H₇⁶⁺ as a centred hexagon: a lower bound from the local energy of a combination of Slater functions

An electron moves around these fixed nuclei, with positions (x, y, z) in bohr:
  1: charge 1 at (0, 0, 0)
  2: charge 1 at (1.6, 0, 0)
  3: charge 1 at (0.8, 1.39, 0)
  4: charge 1 at (−0.8, 1.39, 0)
  5: charge 1 at (−1.6, 0, 0)
  6: charge 1 at (−0.8, −1.39, 0)
  7: charge 1 at (0.8, −1.39, 0)
E is the ground-state energy. In atomic units, without the constant repulsion between the nuclei, H = −∇²/2 + V, where V is the sum over the nuclei of −(charge)/(distance from the nucleus). Write Δ for ∇².
A variational calculation with many Gaussians gives E ≈ −4.1741 (computed). The task is to prove a lower bound without a basis set.

Terms that are alike share a coefficient, and are written as sums:
  Σ is over all the nuclei
  Σ_A is over nucleus 1
  Σ_B is over nuclei 2, 3, 4, 5, 6 and 7
  Σ_K is over the pairs (1, 2), (1, 3), (1, 4), (1, 5), (1, 6) and (1, 7), 1.6 apart
  Σ_L is over the pairs (2, 3), (2, 7), (3, 4), (4, 5), (5, 6) and (6, 7), 1.6 apart
  Σ_T is over the triples (1, 2, 3), (1, 2, 7), (1, 3, 4), (1, 4, 5), (1, 5, 6) and (1, 6, 7)
Inside a sum, a, b and d are the electron's distances from the first, second and third nucleus. So |∇a| = 1 and Δa = 2/a, and c = ∇a·∇b is the cosine of the angle between the directions to the two nuclei. Also r² = x² + y² + z².

For a positive function P, which may have cusps but no kink across a surface, the local energy of φ = P is
  W = Hφ/φ = V − ΔP/(2P).
For any state ψ, integration by parts gives ⟨ψ|H − W|ψ⟩ = ∫|∇ψ − ψ∇φ/φ|²/2 ≥ 0, so E ≥ inf W (Barta's inequality). If P is a linear combination of fixed functions, W ≥ a given bound is one linear constraint on the coefficients for each point, so the best bound comes from linear programs, and needs no integrals. Only a few constraints are active. Adding a multiple of f to P changes W at the rate ((V − W)f − Δf/2)/P. The sum of these rates, weighted by the active constraints' Lagrange multipliers, is the rate at which the best bound starts to change, so it gives the coefficient's sign. The exception is an f that outgrows P far away, as a negative coefficient would then make P negative. Limits are for ε → 0⁺. Where W diverges, the constraint is that its leading coefficient is not negative, and the rates are those of that coefficient. The rates use the printed coefficients. Multipliers and optimized values are only computed. The multipliers add up to 1, apart from those where W diverges, and negligible ones are left out. “Proved” means that P > 0 and W ≥ the bound were verified for all configurations by interval arithmetic on boxes, with 1/r as a coordinate far away, and with each pole bounded through its coefficient. Proved bounds are rounded down, and the gaps and their percentages come from the bounds and E as printed.

Far away, W tends to −k²/2 if P falls off as exp(−kr), so the bound can only approach E if k ≤ √(−2E) ≈ 2.89. Start with equal orbitals on all the nuclei, P = Σ(exp(−2.6a)). At a nucleus, W has a pole with coefficient 2.6/P minus the charge. For one nucleus of each kind:
  nucleus 1: P ≈ 1.093, coefficient 1.379
  nucleus 2: P ≈ 1.048, coefficient 1.481
No pole is negative, and E ≥ −5.85 is proved, which leaves a gap of 1.7 to the computed E. W is lowest at (0, 0.8, 0), 0.80 from nucleus 1, which is constraint (1).

Each new term comes from a scan of simple ones, with exponents and constants sized from the variational calculation. Every candidate in turn is added, with all the coefficients roughly optimized, and is set aside if that fails or makes them very large. One of the rest is picked by how close its bound comes to the computed E, with a penalty for a long formula. The other candidates shown are sampled afterwards, favouring those that gain, but leaving out any that beat it or nearly tie. Pairs of the candidates shown are tried too, though some may be skipped. A pair is kept only if it looks clearly better than those tried that include the term picked and have no tiny coefficient. The search also tries dropping a term that it added earlier. These tries are reported only when they are adopted.

Round 1. About 70 candidates are tried for a term βf, including these:
  f = Σ_L(exp(−1.3a − 1.3b)/(a + b)), Δf = Σ_L((−2.6/(a(a + b)) − 2.6/(b(a + b)) + 3.38(1 + c)/(a + b) − 2/(a(a + b)²) − 2/(b(a + b)²) + 5.2(1 + c)/(a + b)² + 4(1 + c)/(a + b)³) exp(−1.3a − 1.3b)).
  f = Σ_K(exp(−2a − 2b)), Δf = Σ_K((−4/a − 4/b + 8 + 8c) exp(−2a − 2b)).
  f = Σ_K(exp(−5a − 5b)), Δf = Σ_K((−10/a − 10/b + 50 + 50c) exp(−5a − 5b)).
  f = Σ_K((a + b) exp(−1.3a − 1.3b)), Δf = Σ_K((2/a − 2.6(a + b)/a + 2/b − 2.6(a + b)/b − 5.2(1 + c) + 3.38(1 + c)(a + b)) exp(−1.3a − 1.3b)). It outgrows P far away, so β ≥ 0.
With all the coefficients optimized again:
  f | rate at (1) | best β | bound
  Σ_L(exp(−1.3a − 1.3b)/(a + b)) | 0.14 | 1.1 | −5.76
  Σ_K(exp(−2a − 2b)) | 0.54 | 0.56 | −5.67
  Σ_K(exp(−5a − 5b)) | 0.00099 | no gain (meaning under about 1% of what is left to gain)
  Σ_K((a + b) exp(−1.3a − 1.3b)) | 3.5 | 3.0 | −4.59
Keep Σ_K((a + b) exp(−1.3a − 1.3b)), so that P = Σ(exp(−2.6a)) + β Σ_K((a + b) exp(−1.3a − 1.3b)).
With β = 3, E ≥ −4.6 is proved, which leaves a gap of 0.43.
At the optimum, the active constraint is:
  (1) (1.1, 0, 0), 0.50 from nucleus 2: multiplier 1

Round 2. About 70 candidates are tried for a term γf, including these:
  f = Σ_L(exp(−2.6b)/(1 + a) + exp(−2.6a)/(1 + b)), Δf = Σ_L((−5.2/(a(1 + b)) + 6.76/(1 + b) − 2/(b(1 + b)²) + 5.2c/(1 + b)² + 2/(1 + b)³) exp(−2.6a) + (−5.2/(b(1 + a)) + 6.76/(1 + a) − 2/(a(1 + a)²) + 5.2c/(1 + a)² + 2/(1 + a)³) exp(−2.6b)).
  f = exp(−2.6√(3 + r²)), Δf = (6.76r²/(3 + r²) + 2.6r²/((3 + r²)√(3 + r²)) − 7.8/√(3 + r²)) exp(−2.6√(3 + r²)).
  f = Σ_B(a exp(−4a)), Δf = Σ_B((2/a − 16 + 16a) exp(−4a)).
  f = Σ_K((a − b)² exp(−1.3a − 1.3b)), Δf = Σ_K((4(a − b)/a − 2.6(a − b)²/a − 4(a − b)/b − 2.6(a − b)²/b + 4(1 − c) + 3.38(1 + c)(a − b)²) exp(−1.3a − 1.3b)).
  f = Σ_T(exp(−0.87a − 0.87b − 0.87d)).
With all the coefficients optimized again:
  f | rate at (1) | best γ | bound
  Σ_L(exp(−2.6b)/(1 + a) + exp(−2.6a)/(1 + b)) | 0.094 | 0.71 | −4.55
  exp(−2.6√(3 + r²)) | −0.00051 | −240 | −4.51
  Σ_B(a exp(−4a)) | 0.090 | 0.83 | −4.53
  Σ_K((a − b)² exp(−1.3a − 1.3b)) | −0.23 | −0.28 | −4.51
  Σ_T(exp(−0.87a − 0.87b − 0.87d)) | 0.10 | 3.9 | −4.29
Keep Σ_T(exp(−0.87a − 0.87b − 0.87d)), so that P = Σ(exp(−2.6a)) + β Σ_K((a + b) exp(−1.3a − 1.3b)) + γ Σ_T(exp(−0.87a − 0.87b − 0.87d)).
With γ = 4 and β = 2.7, E ≥ −4.288 is proved, which leaves a gap of 0.11.
At the optimum, the active constraints are:
  (1) (0.4, 0, 0), 0.40 from nucleus 1: multiplier 0.9
  (2) (0, 0, 0.5), 0.50 from nucleus 1: multiplier 0.1

Round 3. About 70 candidates are tried for a term δf, including these:
  f = Σ_B(a² exp(−4a)), Δf = Σ_B((6 − 24a + 16a²) exp(−4a)).
  f = Σ_T((a + b + d) exp(−0.87a − 0.87b − 0.87d)).
  f = Σ_K(exp(−1.3a − 2.6b)), Δf = Σ_K((−2.6/a − 5.2/b + 1.69(5 + 4c)) exp(−1.3a − 2.6b)).
  f = Σ_A(exp(−2.6a)), Δf = Σ_A((6.76 − 5.2/a) exp(−2.6a)).
  f = Σ_K((b² − a²) exp(−4b)), Δf = Σ_K((8a²/b − 24b − 16a² + 16ac + 16b²) exp(−4b)).
  f = exp(−4√(3 + r²)), Δf = (16r²/(3 + r²) + 4r²/((3 + r²)√(3 + r²)) − 12/√(3 + r²)) exp(−4√(3 + r²)).
  f = Σ_K(ab exp(−5a − 5b)), Δf = Σ_K((2a/b + 2b/a − 10a(2 + c) − 10b(2 + c) + 2c + 50ab(1 + c)) exp(−5a − 5b)).
With all the coefficients optimized again:
  f | rates at (1), (2) | weighted sum | best δ | bound
  Σ_B(a² exp(−4a)) | −0.023, −0.020 | −0.023 | −1.4 | −4.278
  Σ_T((a + b + d) exp(−0.87a − 0.87b − 0.87d)) | −0.087, −0.036 | −0.082 | −1.0 | −4.249
  Σ_K(exp(−1.3a − 2.6b)) | 0.0013, −0.029 | −0.0017 | no gain
  Σ_A(exp(−2.6a)) | 0.099, 0.044 | 0.094 | 0.36 | −4.275
  Σ_K((b² − a²) exp(−4b)) | 0.00078, −0.012 | −0.00050 | no gain
  exp(−4√(3 + r²)) | 0.00019, 0.00030 | 0.00020 | 280 | −4.257
  Σ_K(ab exp(−5a − 5b)) | 0.00036, −0.00025 | 0.00030 | 95 | −4.272
Keep Σ_T((a + b + d) exp(−0.87a − 0.87b − 0.87d)), so that P = Σ(exp(−2.6a)) + β Σ_K((a + b) exp(−1.3a − 1.3b)) + γ Σ_T(exp(−0.87a − 0.87b − 0.87d)) + δ Σ_T((a + b + d) exp(−0.87a − 0.87b − 0.87d)).
With δ = −1, γ = 6.5 and β = 4.38, E ≥ −4.25 is proved, which leaves a gap of 0.076.
At the optimum, the active constraints are:
  (1) (0, 0, 0.7), 0.70 from nucleus 1: multiplier 0.48
  (2) (1.16, 0, 0), 0.44 from nucleus 2: multiplier 0.33
  (3) (0, 2, 0), 1.0 from nuclei 3 and 4: multiplier 0.16
  (4) (0.11, 0, 0), 0.11 from nucleus 1: multiplier 0.03

Round 4. So far k = 2.6. Try other values in P = Σ(exp(−ka)) + β Σ_K((a + b) exp(−0.5ka − 0.5kb)) + γ Σ_T(exp(−ka/3 − kb/3 − kd/3)) + δ Σ_T((a + b + d) exp(−ka/3 − kb/3 − kd/3)), with k/3 rounded up to two digits, optimizing the coefficients for each:
  k = 2: −4.431
  k = 2.3: −4.259
  k = 2.5: −4.251
  k = 2.6: −4.249
  k = 2.7: −4.260
  k = 2.8: −4.287
So k stays at 2.6.

Round 5. About 70 candidates are tried for a term ηf, including these:
  f = Σ_K(a² exp(−2.6b)), Δf = Σ_K((6 − 5.2a²/b + 6.76a² − 10.4ac) exp(−2.6b)). It outgrows P far away, so η ≥ 0.
  f = Σ_K((b − a) exp(−2.6b)), Δf = Σ_K((−2/a + 2/b − 10.4 + 5.2a/b − 6.76a + 6.76b + 5.2c) exp(−2.6b)).
  f = Σ_L(exp(−0.52a − 2.08b) + exp(−2.08a − 0.52b)), Δf = Σ_L((−1.04/a − 4.16/b + 0.2704(17 + 8c)) exp(−0.52a − 2.08b) + (−4.16/a − 1.04/b + 0.2704(17 + 8c)) exp(−2.08a − 0.52b)).
  f = Σ_L((a² − b²) exp(−4a) + (b² − a²) exp(−4b)), Δf = Σ_L((−24a + 8b²/a + 16a² − 16b² + 16bc) exp(−4a) + (8a²/b − 24b − 16a² + 16ac + 16b²) exp(−4b)).
  f = Σ_B(exp(−2.6a)/(1 + a)), Δf = Σ_B((−5.2/(a(1 + a)) + 6.76/(1 + a) − 2/(a(1 + a)²) + 5.2/(1 + a)² + 2/(1 + a)³) exp(−2.6a)).
With all the coefficients optimized again:
  f | rates at (1), (2), (3), (4) | weighted sum | best η | bound
  Σ_K(a² exp(−2.6b)) | −0.054, −0.90, 0.27, −0.044 | −0.28 | no gain
  Σ_K((b − a) exp(−2.6b)) | −0.0041, 0.33, 0.14, −0.055 | 0.13 | 0.23 | −4.220
  Σ_L(exp(−0.52a − 2.08b) + exp(−2.08a − 0.52b)) | −0.0802, 0.135, 0.0933, −0.272 | 0.013 | no gain
  Σ_L((a² − b²) exp(−4a) + (b² − a²) exp(−4b)) | 0.020, 0.86, 0.72, 0.021 | 0.41 | 0.049 | −4.230
  Σ_B(exp(−2.6a)/(1 + a)) | −0.024, −0.0026, −0.12, −0.061 | −0.033 | −0.10 | −4.247
Keep Σ_K((b − a) exp(−2.6b)), so that P = Σ(exp(−2.6a)) + β Σ_K((a + b) exp(−1.3a − 1.3b)) + γ Σ_T(exp(−0.87a − 0.87b − 0.87d)) + δ Σ_T((a + b + d) exp(−0.87a − 0.87b − 0.87d)) + η Σ_K((b − a) exp(−2.6b)).
With η = 0.23, δ = −0.8, γ = 4.2 and β = 3.7, E ≥ −4.221 is proved, which leaves a gap of 0.047.
At the optimum, the active constraints are:
  (1) (0, 0, 0.7), 0.70 from nucleus 1: multiplier 0.46
  (2) (1.1, 0, 0), 0.50 from nucleus 2: multiplier 0.38
  (3) (2, 0, 0), 0.40 from nucleus 2: multiplier 0.08
  (4) (0, 2, 0), 1.0 from nuclei 3 and 4: multiplier 0.08

Round 6. About 70 candidates are tried for a term ζf, including these:
  f = Σ_K(ab exp(−5a − 5b)).
  f = Σ_L(exp(−0.52a − 2.08b) + exp(−2.08a − 0.52b)).
  f = Σ_B(exp(−2.6a)/(3 + a)), Δf = Σ_B((−5.2/(a(3 + a)) + 6.76/(3 + a) − 2/(a(3 + a)²) + 5.2/(3 + a)² + 2/(3 + a)³) exp(−2.6a)).
  f = Σ_A(a exp(−2.6a)), Δf = Σ_A((2/a − 10.4 + 6.76a) exp(−2.6a)).
With all the coefficients optimized again:
  f | rates at (1), (2), (3), (4) | weighted sum | best ζ | bound
  Σ_K(ab exp(−5a − 5b)) | −0.00019, 0.00071, −0.000073, −0.000037 | 0.00017 | 68 | −4.210
  Σ_L(exp(−0.52a − 2.08b) + exp(−2.08a − 0.52b)) | −0.10, 0.077, 0.53, 0.11 | 0.034 | 0.054 | −4.218
  Σ_B(exp(−2.6a)/(3 + a)) | −0.015, −0.0090, 0.24, −0.047 | 0.0051 | 0.10 | −4.219
  Σ_A(a exp(−2.6a)) | 0.059, −0.020, −0.022, −0.010 | 0.017 | 0.33 | −4.215
Keep Σ_K(ab exp(−5a − 5b)), so that P = Σ(exp(−2.6a)) + β Σ_K((a + b) exp(−1.3a − 1.3b)) + γ Σ_T(exp(−0.87a − 0.87b − 0.87d)) + δ Σ_T((a + b + d) exp(−0.87a − 0.87b − 0.87d)) + η Σ_K((b − a) exp(−2.6b)) + ζ Σ_K(ab exp(−5a − 5b)).
With ζ = 70, η = 0.24, δ = −0.65, γ = 3.3 and β = 3.58, E ≥ −4.212 is proved, which leaves a gap of 0.038.

In all, P = Σ(exp(−2.6a)) + 3.58 Σ_K((a + b) exp(−1.3a − 1.3b)) + 3.3 Σ_T(exp(−0.87a − 0.87b − 0.87d)) − 0.65 Σ_T((a + b + d) exp(−0.87a − 0.87b − 0.87d)) + 0.24 Σ_K((b − a) exp(−2.6b)) + 70 Σ_K(ab exp(−5a − 5b))
gives E ≥ −4.212. The gap is 0.91% of the binding energy, −E.